Extinction rate of a population with double branching and triplet annihilation

Each site of an infinite chain is empty (0) or holds a particle (1). Strings of adjacent sites change as follows:
1 → 0 at rate 1
010 → 111 at rate 1.5
111 → 000 at rate 0.5
Bound the gap α above the empty state: the supremum of the rates at which the mean particle number decays exponentially from every finite start.

Bounds are rounded outwards (lower ones down, upper ones up). The percentage width comes from the printed bounds.

Let [w] count the occurrences of a pattern w, with * for any site, and let a prime denote the expected rate of change. Empty sites can be eliminated, as in [10] = [1] − [11]. Then
[1]′ = 2[1] − 6[11] + 1.5[111]
[11]′ = 3[1] − 8[11] + 3[1*1] − [111] − 1.5[1*11] − 1.5[11*1] + 2[1111]
[111]′ = 1.5[1] − 3[11] + 3[1*1] − 5[111] − [1111] − 3[11*11] + 2[11111]

Lower bounds. These equations need not close. It is enough to find a combination F, at least a multiple of the particle number, with F′ ≤ −γF in every finite configuration; then α ≥ γ.
- F = [1] has F′ = 2[1] − 6[11] + 1.5[111]. On the configurations 1, 11, 101, 111, 1001, 1011, 1101, 1111, −F′/F is −2.00, 1.00, −2.00, 1.50, −2.00, 0, 0, 1.75. In general −F′ + 2F = 4.5[11] + 1.5[011] ≥ 0, which does not show decay.
- F = 30[1] − 19[11] = 11[1] + 19[01] has F′ = 3[1] − 28[11] − 57[1*1] + 64[111] + 28.5[1*11] + 28.5[11*1] − 38[1111]. On the configurations 1, 11, 101, 111, 1001, 1011, 1101, 1111, −F′/F is −0.10, 0.54, 0.85, 0.77, −0.10, 0.67, 0.67, 0.62. In general −F′ + 0.1F = 0.1[11] + 26[101] + 26[0011] + 28.5[0101] + 19[0111] + 2.5[1010] ≥ 0, which does not show decay.
- F = 6[1] − 5[11] + [111] = 2[1] + 3[01] + [010] has F′ = −1.5[1] + [11] − 12[1*1] + 9[111] + 7.5[1*11] + 7.5[11*1] − 11[1111] − 3[11*11] + 2[11111]. On the configurations 1, 11, 101, 111, 1001, 1011, 1101, 1111, −F′/F is 0.25, 0.29, 1.25, 0.61, 0.25, 0.62, 0.62, 0.45. In general −F′ − 0.25F = 0.25[101] + 0.25[0011] + 4.5[0101] + 2[0111] + 4.25[1010] + 3[01010] + [01110] ≥ 0, so α ≥ 0.25.

Upper bounds. Ending the process once its particles span more than 3 sites only speeds the decay. The shapes 1, 11, 101, 111 then have the generator G = [[−2.5,0,0,1.5], [2,−2,0,0], [2,0,−5,0], [0,2,1,−3.5]]. The vector f = (24, 36, 11, 29) has −Gf = (16.5, 24, 7, 18.5) ≤ 0.688f, so α ≤ 0.688. Widths 2, 4, 6, 9, 12 with f optimized give 2.00, 0.523, 0.475, 0.4627, 0.46155 (the last in 4 s).

An F with F′ ≥ −γF likewise gives α ≤ γ. Linear programs over the patterns up to each length, verified in integers, give:
length | α ≥ | α ≤ | seconds
1 | fails (≈ −2.0) | 2.50 | 0.2
2 | fails (≈ −0.098) | 1.00 | 0.2
3 | 0.269 | 0.827 | 0.2
4 | 0.430 | 0.629 | 0.3
5 | 0.4533 | 0.536 | 0.4
6 | 0.4602 | 0.490 | 0.7
8 | 0.46137 | 0.4665 | 14

So 0.46137 ≤ α ≤ 0.46155, a width of 0.039% of the upper bound. Of the lengths tried, 3 is the first to prove exponential extinction.